Gap of a frustration-free condensate with 3 modes

N bosons with annihilators a, b, c have the Hamiltonian H/N, where H = B₁†B₁ + 2B₂†B₂ + B₃†B₃ + 2B₄†B₄ + 2B₅†B₅ + 2B₆†B₆ and
B₁ = a² − b²
B₂ = a² − bc
B₃ = ab − b²
B₄ = ac − b²
B₅ = ac − bc
B₆ = b² − bc
Bound the least nonzero level Δ as N → ∞.

All bounds are rounded outwards (lower ones down, upper ones up). The percentage width comes from the printed bounds.

H is a sum of positive terms hᵢⱼ, one for each pair of particles. On monomials in the creation operators it acts by differentiation, and is an integer matrix. Two particles: H = [[6,0,0,−2,−2], [0,1,0,−2,0], [0,0,4,−4,−2], [−2,−1,−2,12,−2], [−4,0,−2,−4,6]] on a²,ab,ac,b²,bc; and H = 0 on any other pair. So a pair term has norm at most 13.845.

Upper bounds. A condensate φ on which every B vanishes has zero energy. Move one boson to an eigenvector of the weighted sum of ∇B∇Bᵀ/|φ|². That state is an eigenstate of H/N up to an error of order 1/√N, so each nonzero eigenvalue x is at least Δ. For example, by amplitudes a:b:c,
0:0:1 has [[4,−2,0], [−2,6,0], [0,0,0]], x(x² − 10x + 20) = 0, so Δ ≤ 5 − √5 ≤ 2.764.
1:1:1 has [[17,−15,−2], [−15,19,−4], [−2,−4,6]]/3, x(3x² − 42x + 98) = 0, so Δ ≤ (21 − 7√3)/3 ≤ 2.959.

Lower bounds. H² sums products of pair terms that coincide (≥ 0), share one particle (T) or are disjoint (R ≥ 0). If T + tR ≥ κH for n particles and some fixed t, averaging over the n-subsets of N particles gives T + tR(n − 3)/(N − 3) ≥ κH(N − 2)/(n − 2). For large N the left side is at most H², so Δ ≥ κ/(n − 2). For n = 3, κ is the least generalized eigenvalue away from the zero mode. On the class of connected states on which H acts:
a³,a²b,a²c,ab²,abc,ac²,b³,b²c,bc²: H = [[18,0,0,−2,−2,0,0,0,0], [0,8,0,−2,0,0,−6,−4,0], [0,0,14,−4,−2,0,0,−2,−4], [−6,−2,−4,14,−2,0,−6,0,0], [−12,0,−4,−4,11,0,−12,−6,0], [0,0,0,0,0,8,0,−4,−4], [0,−2,0,−2,−2,0,36,−4,0], [0,−4,−2,0,−3,−4,−12,24,−4], [0,0,−4,0,0,−4,0,−4,12]], T = [[216,0,0,−28,−34,0,36,12,0], [0,42,8,−10,16,16,−120,−64,16], [0,8,136,−48,−26,8,72,−20,−56], [−84,−10,−48,76,6,0,−186,44,16], [−204,32,−52,12,116,16,−300,−104,32], [0,16,8,0,8,40,48,−56,−40], [36,−40,24,−62,−50,16,894,−164,16], [36,−64,−20,44,−52,−56,−492,416,−64], [0,16,−56,16,16,−40,48,−64,80]], κ = −2.807
That proves nothing.

Lower bounds on Δ as n grows. Knabe's version uses only the n-particle gap ε and the pair term's norm, and the other columns are κ/(n − 2):
n | largest matrix | gap ε of H ≥ | Knabe (ε − 13.845)/(n − 2) | t = 0 | t = 1 | t = 100 | seconds
3 | 9 | 5.087 | none | fails (≈ −2.8) | fails (≈ −2.8) | fails (≈ −2.8) | 0.02
4 | 14 | 6.777 | none | fails (≈ −1.6) | fails (≈ −0.96) | 0.992 | 0.02
5 | 20 | 8.381 | none | fails (≈ −0.95) | fails (≈ −0.22) | 1.67 | 0.02
7 | 35 | 12.18 | none | fails (≈ −0.37) | 0.568 | 2.39 | 0.03
10 | 65 | 19.61 | 0.720 | 0.0237 | 1.26 | 2.712 | 0.04
15 | 135 | 34.64 | 1.59 | 0.301 | 1.94 | 2.752 | 0.1
25 | 350 | 63.1 | 2.14 | 0.509 | 2.34 | 2.7579 | 0.6

So 2.7579 ≤ Δ ≤ 2.764, a width of 0.22% of the upper bound. A worst state (uncertified) at n = 25, t = 100 has mean composition 3:1:96%, against 0:0:100% for the best condensate above.